Bounds on the pair-binding energy of a seven-site cluster with 11 bonds in the attractive Hubbard model

The seven sites have one orbital each, and the 11 bonds are 1–2–3–4–5–6, 1–5, 1–6, 2–4, 2–5, 2–6 and 3–7. The Hamiltonian is H = −Σ tᵢⱼhᵢⱼ + U Σ nᵢ↑nᵢ↓, where hᵢⱼ = Σσ (c†ᵢσ cⱼσ + h.c.) hops along a bond. The hopping tᵢⱼ is 0.5 on 4–5, and 1 on the other bonds, with U = −2.

E(N) is the lowest energy of this finite lattice model with N electrons and any spin. We bound Δ = E(8) + E(6) − 2E(7).

Bounds are rounded outwards (lower ones down, upper ones up). Differences and percentages come from the printed numbers.

The one-electron levels are −3.4031, −1.4708, −0.1404, 0.8699, 1, 1.4393 and 1.7051, so seven free electrons leave an open shell, with one in the orbital at 0.8699. Site by site, the frontier orbital is (0.23, 0.33, 0.27, −0.25, −0.75, 0.23, −0.31) at 0.8699.

energy | N = 6 | N = 7 | N = 8 | second difference
free electrons | −10.0286 | −9.1587 | −8.2888 | 0.0000
least interaction energy | −6 | −6 | −8 | −2
best determinant found (upper bounds) | −13.064 | −12.996 | −13.471 | −0.543
Lanczos vector (upper bounds) | −13.353 | −13.230 | −13.897 | −0.790

The Lanczos vectors have spins 0, 1/2 and 0. To prove Δ < 0, a lower bound on E(7) must exceed the mean of its neighbours' upper bounds, −13.625. For each N we minimize ⟨H⟩ over moments for which ⟨A†B⟩ is a positive semidefinite matrix and ⟨A†(Σnᵢ − N)⟩ = 0, averaging over the symmetry (1↔6), and verify the dual solution in interval arithmetic. For N = 7 every multiplet has a member with total Sᶻ = ½, so that is fixed too. At odd N, operators that lead to an impossible sector are set to annihilate the state. Rung 0 draws A and B from 1, cᵢσ, nᵢ, nᵢ↑nᵢ↓, cᵢ↑cᵢ↓ and the spins Sᵢ, and each later rung adds a family, all together with adjoints, spin-rotated images and i ↔ j.

rung | added | most moments | seconds | E(6) ≥ | E(7) ≥ | E(8) ≥ | Δ ≥ | Δ ≤
0 | – | 223 | 0.1 | −16.029 | −15.159 | −16.289 | −5.858 | 3.068
1 | nᵢ↓cᵢ↑ on the 7 sites | 317 | 0.2 | −13.524 | −13.563 | −14.372 | −1.436 | −0.124
2 | c†ⱼ↓cᵢ↑cᵢ↓ on the 11 bonds | 819 | 0.9 | −13.477 | −13.451 | −14.253 | −1.270 | −0.348
3 | nᵢcⱼ↑ on the 11 bonds | 1481 | 3.2 | −13.376 | −13.285 | −13.962 | −0.878 | −0.680
4 | c†ᵢσ cⱼσ′ and cᵢσ cⱼσ′ on the 11 bonds | 1985 | 5.6 | −13.375 | −13.274 | −13.957 | −0.872 | −0.702
5 | c†ₖ↓cᵢ↑cᵢ↓ on the 7 pairs i, k two bonds apart | 2488 | 10 | −13.365 | −13.260 | −13.938 | −0.843 | −0.730
6 | nᵢcₖ↑ on the 7 pairs i, k two bonds apart | 2837 | 18 | −13.361 | −13.252 | −13.924 | −0.825 | −0.746
7 | Sᶻᵢcⱼ↑ + S⁻ᵢcⱼ↓ on the 11 bonds | 4075 | 44 | −13.357 | −13.242 | −13.913 | −0.810 | −0.766

Rung 1 is the first to prove Δ < 0, so no chemical potential makes N = 7 the ground state. Moving one electron between two separate copies that hold 7 each lowers their total energy by 0.766 to 0.810. Rung 3 shows that the determinants' −0.543 is too high. The last brackets on the three energies are 0.004, 0.012 and 0.016 wide, which makes that on Δ 0.044 wide, or 5.6% of the trial states' |Δ|.

Rung 6 gives these bounds when it is told less about the sector. With only the mean number fixed, it admits an equal mixture of 6 and 8 electrons, so no list of operators could prove Δ < 0.

rung 6 with | E(6) ≥ | E(7) ≥ | E(8) ≥ | Δ ≥ | Δ ≤
no condition on Sᶻ | −13.361 | −13.611 | −13.924 | −0.825 | −0.028
only ⟨Σnᵢ⟩ = N | −13.362 | −13.662 | −13.925 | −0.827 | 0.074

These are some of the last rung's uncertified moments, with the symmetry-averaged trial states' in brackets.

moment | N = 6 | N = 7 | N = 8
⟨n₁⟩ | 0.630 (0.630) | 0.630 (0.621) | 1.051 (1.047)
⟨n₂⟩ | 0.615 (0.614) | 0.702 (0.700) | 0.708 (0.703)
⟨n₃⟩ | 0.840 (0.838) | 1.071 (1.074) | 0.952 (0.943)
⟨n₄⟩ | 1.165 (1.165) | 1.342 (1.356) | 1.198 (1.193)
⟨n₅⟩ | 0.484 (0.483) | 0.893 (0.888) | 1.316 (1.339)
⟨n₇⟩ | 1.636 (1.640) | 1.731 (1.740) | 1.724 (1.727)
Σ⟨nᵢ↑nᵢ↓⟩ | 1.860 (1.855) | 2.239 (2.224) | 3.081 (3.070)

Around other electron numbers, rung 5 gives:

N | E(N) ≥ | E(N) ≤ | Δ ≥ | trial Δ | Δ ≤
3 | −8.980 | −8.978 | – | – | –
4 | −11.268 | −11.262 | 1.644 | 1.663 | 1.675
5 | −11.900 | −11.883 | −0.867 | −0.849 | −0.815
6 | −13.365 | −13.353 | 1.546 | 1.593 | 1.617
7 | −13.260 | −13.230 | −0.843 | −0.790 | −0.730
8 | −13.938 | −13.897 | 0.813 | 0.918 | 1.000
9 | −13.721 | −13.646 | −1.011 | −0.952 | −0.802
10 | −14.365 | −14.347 | 0.973 | 1.054 | 1.090
11 | −14.000 | −13.994 | – | – | –